A moment hierarchy for spins 1 on a polyhedron of 10 triangles and 6 quadrilaterals

All 13 sites have spin s = 1. H = Σ J Sᵢ·Sⱼ over 27 bonds:
J = 1 on the path 1–2–…–13, 1–4, 1–6, 2–4, 2–7, 2–13, 3–12, 4–6, 4–12, 5–12, 6–11, 7–9, 8–10, 8–13, 9–11, 10–13
It has 1,594,323 states and 6 site symmetries. Enclose its ground-state energy E₀.

Bounds are rounded outwards (lower ones down, upper ones up). Gaps and percentages come from the printed bounds.

Luttinger–Tisza. As a matrix, J + diag(μ) ⪰ 0 for μ = 2.01 on {1,3,5}, 3.93 on {2,6,12}, 1.51 on {4}, 3.28 on {7,11,13} and 1.34 on {8,9,10}. Then H + ½Σ μSᵢ² is a sum of squares, and E₀ ≥ −½Σ μ s(s+1) = −½(3×2.01×2 + 3×3.93×2 + 1.51×2 + 3×3.28×2 + 3×1.34×2) ≥ −33.190. With s² instead, unentangled states have ⟨H⟩ ≥ −16.595.

Or split H into solvable pieces and their symmetry images, and add up the minima. S(A) sums the spins on the sites A:
  0.5 S₂·S(1,7,13) ≥ −0.5×1×(3 + 1) = −2 [6 images]
  0.25 S(1,2,4)² ≥ 0; likewise S(1,4,6)², S(2,3,4)², S(3,4,12)², S(4,5,6)² and S(4,5,12)²
  0.5 S(7,8,9)² ≥ 0; likewise S(8,10,13)² and S(9,10,11)²
Pairs in several pieces get their full J: 2×0.5 = 1 on 1–2, 1–4, 2–4, 2–7 (and pairs equivalent by symmetry). Subtract the squares' s(s+1) terms, 9×2 = 18. So E₀ ≥ −6×2 − 18 = −30. Luttinger–Tisza's optimum would make 0.5 S₂·S(1,7,13) ≈ −2.81, below its minimum.

From above, couple spins of sizes a and b to c (a ⊗ b → c), step by step. In a coupled state Sᵢ acts as gᵢS(A) (projection theorem), with g = 1 at first. Joining A to B adds the energy K times the product S(A)·S(B), where K = Σ J gᵢgⱼ over the bonds between them:
  Align S(1,3,5) to 3: g = 1/3.
  Align S(2,8) to 2: g = 1/2.
  Align S(6,12) to 2: g = 1/2.
  Align S(7,13) to 2: g = 1/2.
  S₉ with S₁₀, 1 ⊗ 1 → 1: product (2 − 2 − 2)/2 = −1, K = 1, energy −1; g scales by 1/2 and 1/2.
  S(6,12) with S(9,10), 2 ⊗ 1 → 3: product (12 − 6 − 2)/2 = 2, K = 0, energy 0; g scales by (6 + 2)/12 = 2/3 and 1/3.
  S(1,3,5) with S₄, 3 ⊗ 1 → 2: product (6 − 12 − 2)/2 = −4, K = 3×1×(1/3) = 1, energy −4; g scales by (12 − 4)/6 = 4/3 and −1/3.
  S(6,9,10,12) with S₁₁, 3 ⊗ 1 → 2: product (6 − 12 − 2)/2 = −4, K = 2×1×(1/3) + 2×1×(1/6) = 1, energy −4; g scales by (12 − 4)/6 = 4/3 and −1/3.
  S(1,3,4,5) with S(7,13), 2 ⊗ 2 → 4: product (20 − 6 − 6)/2 = 4, K = 0, energy 0; g scales by 1/2 and 1/2.
  S(1,3,4,5,7,13) with S(6,9,10,11,12), 4 ⊗ 2 → 2: product (6 − 20 − 6)/2 = −10, K = 4×1×(2/9)×(4/9) + 2×1×(−1/6)×(4/9) + 2×1×(1/4)×(4/9) + 2×1×(2/9)×(1/4) = 47/81, energy −470/81; g scales by (20 − 10)/6 = 5/3 and −2/3.
  S(1,3…7,9…13) with S(2,8), 2 ⊗ 2 → 0: product (0 − 6 − 6)/2 = −6, K = 2×1×(10/27)×(1/2) + 1×(−5/18)×(1/2) + 4×1×(5/12)×(1/2) + 2×1×(−4/27)×(1/2) = 11/12, energy −5.5.
So E₀ ≤ −1 − 2×4 − 470/81 − 5.5 = −3289/162, with S = 0.

Matrix-product states of spin 1 keeping 10, 30, 100 and 300 multiplets (3 s) certify E₀ ≤ −21.594, −21.692, −21.694 and −21.694. From below, minimize ⟨H⟩ over moments that obey ⟨O†O⟩ ≥ 0 for O in a growing span of operators, and two commutator conditions that any ground state meets. Quadratics are Sᵢ·Sⱼ, Sᵢ×Sⱼ and the symmetric traceless tensors SᵢᵃSⱼᵇ (also with i = j). Gaps are relative to the best trial energy, −21.694:
  the identity and the 13 spins, which is Luttinger–Tisza with the best μ (20 moments, <0.1 s): E₀ ≥ −33.112, gap 53%
  + quadratics on the 27 bonds (239 moments, 0.1 s): E₀ ≥ −22.961, gap 5.8%
  + quadratics on 63 pairs within distance 2 (581 moments, 0.5 s): E₀ ≥ −22.443, gap 3.5%
  + quadratics on all 78 pairs (602 moments, 0.6 s): E₀ ≥ −22.375, gap 3.1%
  + ⟨[H, Sᵢ·Sⱼ×Sₖ]⟩ = 0 (602 moments, 0.6 s): E₀ ≥ −22.347, gap 3.0%
  + ⟨[O†, [H, O]]⟩ ≥ 0 (602 moments, 2 s): E₀ ≥ −22.288, gap 2.7%
So −1.7145 ≤ E₀/13 ≤ −1.6687. Entanglement gains at least −16.595 + 21.694 = 5.099, and the enclosure's width, 0.594, is 12% of that.

The quadratics gain 10.737 in reaching −22.375. That bound falls to −23.425 (10% of the gain lost) without Sᵢ·Sⱼ, falls to −27.214 (45% of the gain lost) without Sᵢ×Sⱼ and falls to −22.385 (under 1% of the gain lost) without the tensors.

Uncertified mean ⟨Sᵢ·Sⱼ⟩ in the last relaxation (trial state in brackets), for 36 of the 78 pairs:
  distance 1: −1.081 (−1.071) on 6 pairs like 1–2, −0.839 (−0.441) on 3 pairs like 1–4, −0.039 (−0.409) on 3 pairs like 2–4, −1.105 (−1.102) on 6 pairs like 2–7, −0.931 (−0.959) on 6 pairs like 7–8, −0.318 (−0.117) on 3 pairs like 8–9
  distance 2: 0.928 (0.942) on 3 pairs like 1–3
  distance 3: −0.452 (−0.524) on 6 pairs like 1–8
The pieces' gap of 38% arises as the trial state's unrounded correlations give 0.5 S₂·S(1,7,13) ≈ −1.64 against −2, 0.25 S(1,2,4)² ≈ 0.54 against 0 and 0.5 S(7,8,9)² ≈ 0.96 against 0.

With ⟨H⟩ at most the trial energy, quadratics and commutators certify that in any ground state ⟨Sᵢ·Sⱼ⟩, averaged over the 3 pairs like 8–9, is in [−0.781, 0.456], which leaves its sign open. Likewise S(S+1) ≤ 6.6, so the total spin is at most 2.